A moment hierarchy for spins 3/2 on a ring of 10 with a dangling site on each vertex

All 20 sites have spin s = 3/2. H = Σ J Sᵢ·Sⱼ over 20 bonds:
J = 2 on 1–11, 2–12, 3–13, 4–14, 5–15, 6–16, 7–17, 8–18, 9–19, 10–20
J = 1 on 1–2, 1–10, 2–3, 3–4, 4–5, 5–6, 6–7, 7–8, 8–9, 9–10
It has 1.1×10¹² states and 20 site symmetries. Enclose its ground-state energy E₀.

Bounds are rounded outwards (lower ones down, upper ones up). Gaps and percentages come from the printed bounds.

Luttinger–Tisza. As a matrix, J + diag(μ) ⪰ 0 for μ = 4 on {1…10} and 2 on {11…20}. Then H + ½Σ μSᵢ² is a sum of squares, and E₀ ≥ −½Σ μ s(s+1) = −½(10×4×3.75 + 10×2×3.75) ≥ −112.500. With s² instead, unentangled states have ⟨H⟩ ≥ −67.500.

Or split H into solvable pieces and their symmetry images, and add up the minima. S(A) sums the spins on the sites A:
  0.5 S₁·S(2,11) ≥ −0.5×(3/2)×(3 + 1) = −3 [20 images]
  S₁·S₁₁ ≥ −(3/2)×(3/2 + 1) = −3.75; likewise S₂·S₁₂, S₃·S₁₃, S₄·S₁₄, S₅·S₁₅, S₆·S₁₆, S₇·S₁₇, S₈·S₁₈, S₉·S₁₉ and S₁₀·S₂₀
Pairs in several pieces get their full J: 2×0.5 = 1 on 1–2; 1 + 2×0.5 = 2 on 1–11 (and pairs equivalent by symmetry). So E₀ ≥ −20×3 − 10×3.75 = −97.5. Luttinger–Tisza's optimum would make 0.5 S₁·S(2,11) ≈ −3.75, below its minimum.

Matrix-product states of spin 0 keeping 10, 30, 100 and 300 multiplets (15 s) certify E₀ ≤ −85.768, −85.901, −85.904 and −85.904. From below, minimize ⟨H⟩ over moments that obey ⟨O†O⟩ ≥ 0 for O in a growing span of operators, and two commutator conditions that any ground state meets. Quadratics are Sᵢ·Sⱼ, Sᵢ×Sⱼ and the symmetric traceless tensors SᵢᵃSⱼᵇ (also with i = j). Gaps are relative to the best trial energy, −85.904:
  the identity and the 20 spins, which is Luttinger–Tisza with the best μ (16 moments, <0.1 s): E₀ ≥ −112.500, gap 31%
  + quadratics on the 20 bonds (92 moments, <0.1 s): E₀ ≥ −87.595, gap 2.0%
  + quadratics on 50 pairs within distance 2 (259 moments, 0.2 s): E₀ ≥ −86.782, gap 1.0%
  + quadratics on all 190 pairs (1015 moments, 4 s): E₀ ≥ −86.588, gap 0.80%
  + ⟨[H, Sᵢ·Sⱼ×Sₖ]⟩ = 0 (1015 moments, 5 s): no gain at this precision
  + ⟨[O†, [H, O]]⟩ ≥ 0 (1015 moments, 10 s): E₀ ≥ −86.540, gap 0.74%
  + Sᵢ(Sⱼ·Sₖ) and Sᵢ·Sⱼ×Sₖ on connected sites (1504 moments, 14 s): E₀ ≥ −86.075, gap 0.20%
So −4.3038 ≤ E₀/20 ≤ −4.2952. Entanglement gains at least −67.5 + 85.904 = 18.404, and the enclosure's width, 0.171, is 0.93% of that.

The quadratics gain 25.912 in reaching −86.588. That bound falls to −87.849 (5% of the gain lost) without Sᵢ·Sⱼ, falls to −99.351 (49% of the gain lost) without Sᵢ×Sⱼ and barely changes without the tensors.

Uncertified mean ⟨Sᵢ·Sⱼ⟩ in the last relaxation (trial state in brackets), for 115 of the 190 pairs:
  distance 1: −1.93 (−1.92) on 10 pairs like 1–2, −3.34 (−3.33) on 10 pairs like 1–11
  distance 2: 1.29 (1.27) on 10 pairs like 1–3, 1.75 (1.74) on 20 pairs like 1–12
  distance 3: −1.06 (−1.04) on 10 pairs like 1–4, −1.34 (−1.32) on 20 pairs like 1–13, −1.90 (−1.89) on 10 pairs like 11–12
  distance 4: 0.95 (0.92) on 10 pairs like 1–5
  distance 5: −0.92 (−0.89) on 5 pairs like 1–6
  distance 6: 0.97 (0.94) on 10 pairs like 1–16
The pieces' gap of 13% arises as the trial state's unrounded correlations give 0.5 S₁·S(2,11) ≈ −2.63 against −3 and S₁·S₁₁ ≈ −3.33 against −3.75.

With ⟨H⟩ at most the trial energy, quadratics and commutators certify that in any ground state ⟨Sᵢ·Sⱼ⟩, averaged over the 10 pairs like 1–2, is in [−2.08, −1.71], out of [−3.75, 2.25]. Likewise S(S+1) ≤ 6.5, so the total spin is at most 2. As no loop is frustrated, Lieb–Mattis does better, and gives exactly 0.